Second-order bounds on the quadrupole moment Θ_xx of 2-borylpyrrole

2-Borylpyrrole, C₄H₆BN, is the planar ring NH–C(BH₂)–CH–CH–CH, numbered 1 to 5 in that order, with B6 on C2. The ring atoms lie on a circle in the yz plane, with z pointing from its centre to N1 and numbers increasing from +z towards +y, and outside bonds are radial (120° angles within substituents). It has N1–C2 = 1.39, C2–C3 = 1.41, C3–C4 = 1.41, C4–C5 = 1.40, C5–N1 = 1.35, C2–B6 = 1.51, N–H = 1.01, B–H = 1.19 and C–H = 1.09 Å. Ĥ is the Coulomb Hamiltonian of 6 π electrons (36 more are frozen) in 6 orbitals: π₁² π₂² π₃² of Hartree–Fock (RHF) in cc-pVDZ, and the 3 virtual π combinations closest to the STO-3G space. Its rounded integrals define a finite-basis problem, not the continuum one. Energies are in Eh, with totals counted from E(RHF) = −234.097 Eh. The Fock levels are π₁ −0.572 (48% on N1), π₂ −0.355 (35% on C3), π₃ −0.306 (38% on C2), π₄ 0.173 (53% on B6), π₅ 0.328 (34% each on C4 and C5) and π₆ 0.403 (36% on C2). Percentages are uncertified weights of orbitals on atoms and, below, of vectors in excitations i → a of the RHF determinant (only the largest are listed).

ψ is the lowest of 175 ¹A′ states (in Cs), and A is the quadrupole moment Θ_xx, ½Σq(3x² − r²) over all charges q, about the centre of nuclear charge (in ea₀²). Operators are projected on these states. Enclose ⟨A⟩ in ψ with a width quadratic in the error of the trial states φ: configuration interaction truncated by excitation rank. A sharp floor under the second level may be used. Bounds are rounded outwards. Widths are taken from the printed bounds; other table entries, intermediate steps and diagnostics use unrounded values.

As exceptions, shares of the width and ratios quoted in the text come from the printed numbers. The bound s on the sine of φ's angle to ψ is rounded up.

The one-electron matrix of A has the rounded eigenvalues −0.42, 1.22, 1.35, 2.79, 3.67, 7.82, and the nuclei and frozen electrons add −12.10. Filling the unrounded ones from either end with 3 pairs gives A₋ = −7.8 ≤ A ≤ A₊ = 16.5. The second ¹A′ level (50% π₃ → π₄), rounded down, is β = 0.211. A verified Cholesky factorization of Ĥ − β plus a rank-one term proves that only ψ lies below it (this step needs the whole matrix, and is not timed below). Let E and a be the means in φ, r = (Ĥ − E)φ, σ = ‖r‖ and f = (A − a)φ. By Temple and Eckart, the sine of φ's angle to ψ is at most s = σ/√(σ² + (β − E)²).

For x ⊥ φ, subtracting [Ĥ, |x⟩⟨φ| − |φ⟩⟨x|] from A leaves ⟨A⟩ unchanged since ψ is an eigenstate (the hypervirial theorem). In φ, the mean becomes a′ = a − 2⟨r, x⟩ and the spread ρ = ‖f − Kx‖, where K is Ĥ − E projected off φ. Splitting ψ along and across φ then puts ⟨A⟩ between a′ ∓ 2sρ + s²(A∓ − a′ ∓ 2σ‖x‖), and solving Kx ≈ f removes the term linear in s.

CISDTQ has E = −0.0465 and σ = 0.003253, so s = 0.003253/√(0.003253² + 0.2575²) ≈ 0.0127. It has a = −3.82569, ‖f‖ = 2.870 and ⟨r, f⟩ = −2.19×10⁻⁵. On f, K has mean 0.47037 and root mean square 0.49176, so the best multiple is x = (0.47037/0.49176²) f = 1.95 f, with ρ = 2.870×√(1 − (0.47037/0.49176)²) ≈ 0.837. With x minimizing ρ among m vectors f, Kf, …:
m | ms | ρ | ‖x‖ | a′ | 2sρ | lower | upper
0 | – | 2.87 | 0 | −3.82569 | 0.0725 | −3.90 | −3.74
1 | 0.4 | 0.837 | 5.58 | −3.82561 | 0.0211 | −3.848 | −3.801
2 | 1 | 0.433 | 6.32 | −3.82509 | 0.0109 | −3.837 | −3.810
4 | 2 | 0.152 | 6.78 | −3.82539 | 0.00383 | −3.830 | −3.818
8 | 3 | 0.0160 | 6.90 | −3.82538 | 0.000405 | −3.8265 | −3.8217
16 | 4 | 0.000162 | 6.91 | −3.82538 | 4.10×10⁻⁶ | −3.8261 | −3.8221

At m = 16 the bounds are −3.82538 − 4.10×10⁻⁶ − 0.000160×(3.97 + 0.045) and −3.82538 + 4.10×10⁻⁶ + 0.000160×(20.33 + 0.045). The two terms in ρ are then 0.20% of the width, against 91% at m = 0. The last x is 32% π₃ → π₆, 22% π₃ → π₄ and 16% π₃ → π₅, and its largest contributions to a′ − a are 0.00016 (π₁² π₂² π₃ → π₄ π₅² π₆²), 8.3×10⁻⁵ (π₁ π₂² π₃² → π₄ π₅² π₆²) and 4.9×10⁻⁵ (π₁² π₂² π₃² → π₄² π₅² π₆²).

Diagonalization gives −3.8254, from which these errors are counted. Each row uses the first m within 15% of its best width (before clipping to A's range), and the last column divides its width by 0.186, the distance from RHF's −4.011 to the uncertified true −3.825 (A₋ or A₊ marks a bound no better than that):
φ | dimension | σ | s | error of a | of the last a′ | width at m = 0 | m used | lower | upper | relative width
RHF | 1 | 0.199 | 0.686 | −0.19 | −0.14 | 18 | 2 | A₋ | 8 | 85
CISD | 55 | 0.0460 | 0.177 | −0.022 | −0.0055 | 2.8 | 8 | −3.99 | −3.16 | 4.5
CISDT | 120 | 0.0418 | 0.161 | −0.014 | −0.0036 | 2.6 | 8 | −3.96 | −3.28 | 3.7
CISDTQ | 165 | 0.00325 | 0.0127 | −0.00033 | −2.3×10⁻⁵ | 0.16 | 16 | −3.8261 | −3.8221 | 0.022
CISDTQ5 | 174 | 0.00186 | 0.00722 | −6.2×10⁻⁵ | −6.2×10⁻⁶ | 0.086 | 16 | −3.8256 | −3.8243 | 0.0070

From CISD to CISDTQ5, s falls 25-fold, the plain width 33-fold and the corrected one 640-fold. The RHF value, −4.01054, is first excluded by CISD, and CISDTQ5 proves that correlation in this space raises ⟨A⟩ by 0.1849 to 0.1863 ea₀². ⟨A⟩ is negative, as CISD is the first to prove. Of the uncertified shift, 0.186, changes of occupation (chiefly π₂ −0.043, π₃ −0.056, π₄ +0.045, π₅ +0.044 and π₆ +0.027) supply 0.321. The other −0.135 is off-diagonal, A_pq times the density matrix, with its largest terms from π₄–π₆ (2×2.55×(−0.0226) ≈ −0.12), π₄–π₅ (2×1.22×(−0.0170) ≈ −0.041) and π₃–π₅ (2×0.828×0.0172 ≈ 0.028).